Lattice gas on a chain with the infinite-range repulsion 36/r², altered at short range

Each site of an infinite chain holds at most one classical particle, and every pair at distance r costs V(r) = 36/r², except that V(2) = 2 and V(4) = 9. Bound the least energy per site, E₀, over all configurations of density θ = 4/11, 2/5, 2/3 or 7/10.

Bounds, including those on the terms of a sum, are rounded outwards (lower ones down, upper ones up) after allowing for numerical error, so even a round value can move by one in the last place. Gaps come from the printed bounds.

Number the particles along the chain. The distance from one to its k-th successor is an integer with mean k/θ. If a potential U is convex, Jensen's inequality says that it costs least when that distance takes only the two nearest integers. Summing over k gives Hubbard's lower bound.

Here V = 36, 2, 4, 9, 36/25, 1, … is not convex, as its second difference is −314/25 at r = 4. The greatest convex U below V differs from it in U(3) = 428/245, U(4) = 366/245, U(5) = 304/245 and U(6) = 242/245.

Another bound treats distances below R exactly, by a linear program over the frequencies of R-site windows. The positive tail can be dropped, or kept as a convex potential by extending it linearly inwards. For R = 5 the extension is 16/5, 69/25, 58/25 and 47/25 at r = 1, 2, 3 and 4, which leaves 164/5, −19/25, 42/25 and 178/25 for the windows. Hubbard's bound on the convex part is then added to theirs.

At θ = 4/11, k = 1 to 4 cost at least (U(2) + 3U(3))/4 ≥ 1.81020, (U(5) + U(6))/2 ≥ 1.11428, (3U(8) + U(9))/4 ≥ 0.53298 and U(11) ≥ 0.29752 per particle. Each further 4 in k adds 11 to the distances, and all those terms add at least 1.05485. The sum, times θ, gives E₀ ≥ 1.7490. The most even pattern, 10100100100 repeated, has E ≤ 2.4020. Domains that repeat 10100101001010000 on 17/22 and 10100 on 5/22 of the chain do better, with E ≤ 2.1375. So Hubbard's bound leaves a gap of 18% of that energy. The table gives the lower bounds from windows, with their gaps.

R | tail dropped | tail kept
5 | 0.9090 (57%) | 2.1037 (1.6%)
6 | 1.3672 (36%) | 2.1196 (0.84%)
8 | 1.5342 (28%) | 2.1270 (0.49%)
10 | 1.6055 (25%) | 2.1300 (0.35%)

So 2.1300 ≤ E₀ ≤ 2.1375.

At θ = 2/5, k = 1 to 2 cost at least (U(2) + U(3))/2 ≥ 1.87346 and U(5) ≥ 1.24081 per particle. Each further 2 in k adds 5 to the distances, and all those terms add at least 2.28503. The sum, times θ, gives E₀ ≥ 2.1597. The most even pattern, 10100 repeated, has E ≤ 2.6901. No period of up to 18 sites does better. So Hubbard's bound leaves a gap of 20%.

R | tail dropped | tail kept
5 | 1.2000 (55%) | 2.6900 (0.0037%)
6 | 1.7759 (34%) | 2.6900 (0.0037%)
8 | 1.9229 (29%) | 2.6900 (0.0037%)
10 | 2.0354 (24%) | 2.6900 (0.0037%)

So 2.6900 ≤ E₀ ≤ 2.6901, which meet to within rounding.

At θ = 2/3, k = 1 to 2 cost at least (U(1) + U(2))/2 = 19 and U(3) ≥ 1.7469 per particle. Each further 2 in k adds 3 to the distances, and all those terms add at least 5.9087. The sum, times θ, gives E₀ ≥ 17.770. The most even pattern, 110 repeated, has E ≤ 21.850. Repeating 111101011010 does better, with E ≤ 21.344. So Hubbard's bound leaves a gap of 17%.

R | tail dropped | tail kept
5 | 17.666 (17%) | 21.302 (0.20%)
6 | 18.506 (13%) | 21.331 (0.061%)
8 | 19.268 (9.7%) | 21.336 (0.037%)
10 | 19.641 (8.0%) | 21.341 (0.014%)

So 21.341 ≤ E₀ ≤ 21.344.

At θ = 7/10, k = 1 to 7 cost at least (4U(1) + 3U(2))/7 ≥ 21.4285, (U(2) + 6U(3))/7 ≥ 1.7830, (5U(4) + 2U(5))/7 ≥ 1.4215, (2U(5) + 5U(6))/7 ≥ 1.0600, (6U(7) + U(8))/7 ≥ 0.7100, (3U(8) + 4U(9))/7 ≥ 0.4950 and U(10) = 0.36 per particle. Each further 7 in k adds 10 to the distances, and all those terms add at least 2.3523. The sum, times θ, gives E₀ ≥ 20.727. The most even pattern, 1110110110 repeated, has E ≤ 25.919. Domains that repeat 111101011010 on 3/10 and 1111010 on 7/10 of the chain do better, with E ≤ 24.822. So Hubbard's bound leaves a gap of 16%.

R | tail dropped | tail kept
5 | 20.800 (16%) | 24.798 (0.097%)
6 | 21.627 (13%) | 24.806 (0.064%)
8 | 22.523 (9.3%) | 24.808 (0.056%)
10 | 22.982 (7.4%) | 24.814 (0.032%)

So 24.814 ≤ E₀ ≤ 24.822.

The linear programs took 0.7 s.